Magnetization curves of an Ising model on the double hcp lattice, with J₁, J₁′, J₁″ and J₃

The infinite double hcp lattice has sites (0,0,0), (0,0,2) of type A and (0,1,−1), (1,0,1) of type B, repeated with periods (1,1,0), (−1,2,0) and (0,0,4), with metric R² = x² + xy + y² + 2z². Each site has a spin σ = ±1, and H = Σ J σᵢσⱼ, counting each pair once, with couplings labelled by symmetry class.

class | R² | example | pairs per site
1 | 3 | (0,0,0) to (1,0,1), A–B | 3
1′ | 3 | (0,0,0) to (1,1,0), A–A | 3/2
1″ | 3 | (1,0,1) to (0,2,1), B–B | 3/2
3 | 8 | (0,0,0) to (0,0,2), A–A | 1/2

Bound the least energy per site E₀ at each magnetization M from 0 to 1, for (J₁, J₁′, J₁″, J₃) = (3, 2, 1, 3), (8, 2, 5, 2) and (4, 3, 2, −2).

With spatial averages M = ⟨σ⟩ and C = ⟨σᵢσⱼ⟩, the energy per site is E = 3J₁C₁ + (3/2)J₁′C₁′ + (3/2)J₁″C₁″ + (1/2)J₃C₃. An inequality that holds in every state of a small cluster can be averaged over all the cluster's symmetry images. That makes it a linear constraint on these moments in any configuration, periodic or not. Below, a, b, c, … are the values on a cluster's sites, in order, and brackets give the classes of their pairs. Coexisting domains of two structures attain the chord between their points (M, E). Kanamori's method proves a chord to be E₀ by writing E minus the chord as a sum of nonnegative terms. Overall M = (M_A + M_B)/2.

For (3, 2, 1, 3), E = 9C₁ + 3C₁′ + (3/2)C₁″ + (3/2)C₃. A search of periodic cells suggests these structures, with moments (M_A, M_B, C₁, C₁′, C₁″, C₃):
I: σ = +1 only at (2,−1,0), (0,0,0), (3,0,0), (−1,2,0), (2,2,0), (5,1,1), (0,2,1), (1,3,1), (0,0,2), (3,0,2), (1,1,2), (4,1,2), (1,4,2), (5,0,3), (1,2,3), (0,4,3), with periods (3,3,0), (−3,6,0), (0,0,4) (36-site cell); (1/9, −1/3, −1/3, −1/3, 1/9, −1/3); M = −1/9, E = −13/3
II: σ = −1 only at (0,0,0), (3,0,0), (1,1,0), (4,1,0), (1,4,0), (5,1,1), (0,2,1), (1,3,1), (2,−1,2), (0,0,2), (3,0,2), (−1,2,2), (2,2,2), (5,0,3), (1,2,3), (0,4,3), with periods (3,3,0), (−3,6,0), (0,0,4) (36-site cell); (−1/9, 1/3, −1/3, −1/3, 1/9, −1/3); M = 1/9, E = −13/3
III: σ = −1 only where 4x + 3z ≡ 0, 2, 4, 10 mod 12 (12-site cell); (−1/3, 1, −1/3, −1/3, 1, −1/3); M = 1/3, E = −3
IV: σ = −1 only where 2x + 2y + z ≡ 0 mod 4 (8-site cell); (0, 1, 0, −1/3, 1, −1); M = 1/2, E = −1
V: σ = −1 only where 4x + 3z ≡ 0, 2 mod 12 (12-site cell); (1/3, 1, 1/3, −1/3, 1, −1/3); M = 2/3, E = 3
VI: σ = +1 everywhere; (1, 1, 1, 1, 1, 1); M = 1, E = 15

On the equilateral triangle a (2,−1,0), b (0,0,0), c (1,1,0) [types AAA; all pairs in class 1′], ⟨(a+b+c)²⟩ = 3 + 6C₁′ ≥ 1, as the sum is odd, so L₁ = 1 + 3C₁′ ≥ 0.
On the triangle a (0,0,0), b (1,0,1), c (0,0,2) [types ABA; ab, bc in class 1; ac in 3], (a+b+c)² ≥ 1 gives L₂ = 1 + 2C₁ + C₃ ≥ 0.
On (0,0,0), (1,1,0), (1,0,1) [types AAB; ac, bc in 1; ab in 1′], (a+b+c)² ≥ 1 gives L₃ = 1 + 2C₁ + C₁′ ≥ 0.
On the triangular bipyramid a (0,0,0), b (0,−1,1), c (1,0,1), d (−1,1,1), e (0,0,2) [types ABBBA; ab, ac, ad, be, ce, de in 1; bc, bd, cd in 1″; ae in 3], ⟨(a+b+c+d+e)²⟩ = 5 + 12C₁ + 6C₁″ + 2C₃ ≥ 1, so L₄ = 2 + 6C₁ + 3C₁″ + C₃ ≥ 0.
Chord I–II is exact, as E + 13/3 = (1/3)L₁ + L₂ + 2L₃ + (1/2)L₄ ≥ 0.
On the tetrahedron a (0,0,0), b (0,−1,1), c (1,0,1), d (0,0,2) [types ABBA; ab, ac, bd, cd in 1; bc in 1″; ad in 3], ⟨(a+b+c+d−1)²⟩ = 5 − 4M_A − 4M_B + 8C₁ + 2C₁″ + 2C₃ ≥ 1, so L₅ = 2 − 2M_A − 2M_B + 4C₁ + C₁″ + C₃ ≥ 0.
Chord II–III is exact, as E − (6M − 5) = (1/2)L₁ + (3/2)L₃ + (3/2)L₅ ≥ 0.
On (0,0,0), (1,0,1) [types AB; in class 1], L₆ = ⟨(1−a)(1−b)⟩ = 1 − M_A − M_B + C₁ ≥ 0.
Chord III–IV is exact, as E − (12M − 7) = L₁ + (3/2)L₅ + 3L₆ ≥ 0.
On (0,0,0), (0,0,2) [types AA; in class 3], L₇ = ⟨(1−a)(1−b)⟩ = 1 − 2M_A + C₃ ≥ 0.
On (1,0,1), (0,2,1) [types BB; in class 1″], L₈ = ⟨(1−a)(1−b)⟩ = 1 − 2M_B + C₁″ ≥ 0.
Chord IV–V is exact, as E − (24M − 13) = L₁ + 9L₆ + (3/2)L₇ + (3/2)L₈ ≥ 0.
On (0,0,0), (1,1,0) [types AA; in class 1′], L₉ = ⟨(1−a)(1−b)⟩ = 1 − 2M_A + C₁′ ≥ 0.
Chord V–VI is exact, as E − (36M − 21) = 9L₆ + (3/2)L₇ + (3/2)L₈ + 3L₉ + 6(1 − M_B) ≥ 0.

So in a field, with energy E − hM, M = 1/9 for 0 < h < 6, M = 1/3 for 6 < h < 12, M = 1/2 for 12 < h < 24, M = 2/3 for 24 < h < 36 and M = 1 for h > 36. A linear program at fixed M also bounds E₀, starting from the range that the one-site moments leave each term alone (Fréchet's inequalities). The table gives its bound at the M of II, III, IV and V as larger clusters are admitted, and the worst gap there, relative to the 19/4 by which IV beats a random arrangement with the same M, which has E = 15/4.

M | 1/9 | 1/3 | 1/2 | 2/3 | gap
each term alone (Fréchet) | −37/3 | −7 | −3 | 3 | 168%
plus L on ≤ 3 sites | −6 | −5 | −1 | 3 | 42%
plus L on ≤ 4 sites | −13/3 | −3 | −1 | 3 | 0
plus L on ≤ 5 sites | −13/3 | −3 | −1 | 3 | 0

For (8, 2, 5, 2), E = 24C₁ + 3C₁′ + (15/2)C₁″ + C₃. The candidates are:
VII: σ = +1 on type A and σ = −1 on type B; (1, −1, −1, 1, 1, 1); M = 0, E = −25/2
VIII: σ = −1 only where 4x − y ≡ 0, 2, 7, 8, 10, 11, 13, 14, 19 mod 21 (28-site cell); (5/7, −1/7, −3/7, 3/7, −1/7, 1); M = 2/7, E = −127/14
IX: σ = −1 only at (0,0,0), (0,2,1), (0,0,2), (2,0,3), with periods (2,2,0), (−2,4,0), (0,0,4) (16-site cell); (1/2, 1/2, 0, 0, 0, 1); M = 1/2, E = 1
X: σ = −1 only where 2y + 3z ≡ 1 mod 6 (12-site cell); (1, 1/3, 1/3, 1, −1/3, 1); M = 2/3, E = 19/2
VI: M = 1, E = 71/2

On a (0,1,−1), b (0,0,0), c (1,1,0), d (1,0,1), e (0,2,1) [types BAABB], add these lines, whose means follow the arrows:
  −2(b + c) → −4M_A
  −2(a + d) → −4M_B
  2(ab + ac + bd + cd) → 8C₁
  2bc → 2C₁′
  de → C₁″
  ad − ae → 0, in a further class 4″, with R² = 9
Over 2⁵ states the least sum is −5, so L₁₀ = 5 − 4M_A − 4M_B + 8C₁ + 2C₁′ + C₁″ ≥ 0.
Chord VII–VIII is exact, as E − (12M − 25/2) = 2L₄ + (3/2)L₁₀ + (1 − C₃) ≥ 0.
On the regular tetrahedron a (2,−1,0), b (0,0,0), c (1,1,0), d (1,0,1) [types AAAB; ad, bd, cd in 1; ab, ac, bc in 1′], ⟨(a+b+c+d−1)²⟩ = 5 − 6M_A − 2M_B + 6C₁ + 6C₁′ ≥ 1, so L₁₁ = 2 − 3M_A − M_B + 3C₁ + 3C₁′ ≥ 0.
On the sites of L₄, ⟨(a+b+c+d+e−2)²⟩ = 9 − 8M_A − 12M_B + 12C₁ + 6C₁″ + 2C₃ ≥ 1, so L₁₂ = 4 − 4M_A − 6M_B + 6C₁ + 3C₁″ + C₃ ≥ 0.
Chord VIII–IX is exact, as E − (47M − 45/2) = (33/4)L₆ + (9/4)L₉ + (1/4)L₁₁ + (5/2)L₁₂ + (3/2)(1 − C₃) ≥ 0.
Chord IX–X is exact, as E − (51M − 49/2) = (21/2)L₆ + (3/4)L₈ + 3L₉ + (9/4)L₁₂ + (5/4)(1 − C₃) ≥ 0.
Chord X–VI is exact, as E − (78M − 85/2) = 24L₆ + L₇ + (15/2)L₈ + 3L₉ + 7(1 − M_A) ≥ 0.
So M = 0 for 0 < h < 12, M = 2/7 for 12 < h < 47, M = 1/2 for 47 < h < 51, M = 2/3 for 51 < h < 78 and M = 1 for h > 78. At M = 0 the linear program's bound, with Fréchet's inequalities always kept, drops from −25/2 to −173/10 without L₄. No other single L matters there.

For (4, 3, 2, −2), E = 12C₁ + (9/2)C₁′ + 3C₁″ − C₃. The candidates are:
XI: σ = −1 only where x + y ≡ 0 mod 2 (8-site cell); (0, 0, −1/3, −1/3, −1/3, 1); M = 0, E = −15/2
XII: σ = −1 only where 4x − y ≡ 0, 1, 2, 7, 9, 12, 15, 17, 22, 23 mod 24 (32-site cell); (0, 1/4, −5/12, −1/6, 0, 1); M = 1/8, E = −27/4
XIII: σ = −1 only where 2x + 2y + 5z ≡ 0, 1, 2, 6 mod 10 (20-site cell); (−1/5, 3/5, −1/3, −1/3, 1/5, 1); M = 1/5, E = −59/10
XIV: σ = −1 only where x − y ≡ 0, 4, 5 mod 9 (12-site cell); (1/3, 1/3, −1/3, 1/9, 1/9, 1); M = 1/3, E = −25/6
XV: σ = −1 only where 2x + 2y + 5z ≡ 0, 1, 2 mod 10 (20-site cell); (1/5, 3/5, −1/5, −1/15, 1/5, 1); M = 2/5, E = −31/10
IX: M = 1/2, E = −1
XVI: σ = −1 only where 2x + 3z ≡ 0 mod 6 (12-site cell); (1/3, 1, 1/3, −1/3, 1, 1); M = 2/3, E = 9/2
VI: M = 1, E = 37/2

On the regular tetrahedron a (0,0,0), b (0,−1,1), c (1,0,1), d (−1,1,1) [types ABBB; ab, ac, ad in 1; bc, bd, cd in 1″], ⟨(a+b+c+d−1)²⟩ = 5 − 2M_A − 6M_B + 6C₁ + 6C₁″ ≥ 1, so L₁₃ = 2 − M_A − 3M_B + 3C₁ + 3C₁″ ≥ 0.
On a (1,−1,−1), b (2,0,−1), c (0,1,−1), d (1,−2,0), e (2,−1,0), f (0,0,0), g (3,0,0), k (1,1,0), l (−1,2,0), m (2,−2,1), o (0,−1,1), p (3,−1,1), r (1,0,1), s (−1,1,1), t (2,1,1), u (0,2,1) [types BBBAAAAAABBBBBBB], add:
  −(d + g + l) − 3(e + f + k) → −12M_A
  −(a + b + c + m + o + p + s + t + u) − 5r → −14M_B
  3(er + fr + kr) + 2(em + ep + fo + fs + kt + ku) + ad + ae + af + be + bg + bk + cf + ck + cl + dm + do + gp + gt + ls + lu → 36C₁
  de + df + ef + eg + ek + fk + fl + gk + kl → 9C₁′
  mp + mr + or + os + pr + rs + rt + ru + tu → 9C₁″
Over 2¹⁶ states the least sum is −20, so L₁₄ = 20 − 12M_A − 14M_B + 36C₁ + 9C₁′ + 9C₁″ ≥ 0.
Chord XI–XII is not proved: E − (6M − 199/26) = (57/26)L₃ + (4/13)L₄ + (7/13)L₁₁ + (6/13)L₁₃ + (1/13)L₁₄ + (17/13)(1 − C₃) ≥ 0 falls 2/13 short, at moments (1/13, 1/13, −17/39, −5/39, −5/39, 1) for which no structure was found.
On a (0,1,−1), b (0,0,0), c (1,1,0), d (−1,2,0), e (1,0,1), f (0,2,1) [types BAAABB], add:
  −(b + c + d) → −3M_A
  −(a + e + f) → −3M_B
  ab + ac + ad + be + ce + cf + df → 7C₁
  bc + cd → 2C₁′
  ef → C₁″
Over 2⁶ states the least sum is −4, so L₁₅ = 4 − 3M_A − 3M_B + 7C₁ + 2C₁′ + C₁″ ≥ 0.
Chord XII–XIII is exact, as E − ((34/3)M − 49/6) = (1/2)L₃ + (2/3)L₁₁ + (2/3)L₁₃ + L₁₅ + (1 − C₃) ≥ 0.
On the rhombus a (0,1,−1), b (0,0,0), c (1,1,0), d (1,0,1) [types BAAB; ab, ac, bd, cd in 1; bc in 1′; ad in 4″], ⟨(a+b+c+d−1)²⟩ = 5 − 4M_A − 4M_B + 8C₁ + 2C₁′ + 2C₄″ ≥ 1, so 2 − 2M_A − 2M_B + 4C₁ + C₁′ + C₄″ ≥ 0. On the tetrahedron a (0,1,−1), b (1,0,1), c (−1,1,1), d (0,2,1) [types BBBB; bc, bd, cd in 1″; ab, ac, ad in 4″], ⟨(b+c+d−a−1)²⟩ = 5 − 4M_B + 6C₁″ − 6C₄″ ≥ 1, so 2 − 2M_B + 3C₁″ − 3C₄″ ≥ 0. Adding these two with weights 3 and 1 cancels C₄″ and leaves L₁₆ = 8 − 6M_A − 8M_B + 12C₁ + 3C₁′ + 3C₁″ ≥ 0.
Chord XIII–XIV is exact, as E − (13M − 17/2) = (3/4)L₁₁ + (1/2)L₁₃ + (3/4)L₁₅ + (1/4)L₁₆ + (1 − C₃) ≥ 0.
Chord XIV–XV is exact, as E − (16M − 19/2) = (3/2)L₆ + L₁₁ + (1/2)L₁₃ + (1/2)L₁₆ + (1 − C₃) ≥ 0.
Chord XV–IX is exact, as E − (21M − 23/2) = (21/4)L₆ + (3/4)L₈ + (3/2)L₁₁ + (3/4)L₁₃ + (1 − C₃) ≥ 0.
Chord IX–XVI is exact, as E − (33M − 35/2) = (39/4)L₆ + 3L₈ + (9/4)L₉ + (3/4)L₁₁ + (1 − C₃) ≥ 0.
Chord XVI–VI is exact, as E − (42M − 47/2) = 12L₆ + 3L₈ + (9/2)L₉ + 3(1 − M_B) + (1 − C₃) ≥ 0.
So M = 1/5 for 34/3 < h < 13, M = 1/3 for 13 < h < 16, M = 2/5 for 16 < h < 21, M = 1/2 for 21 < h < 33, M = 2/3 for 33 < h < 42 and M = 1 for h > 42. This leaves out the structures next to an unproved chord. At M = 0 the linear program's bound drops from −15/2 to −113/14 without L₃ and −79/10 without L₄. No other single L matters there.

The searches whose results were kept took 1 s.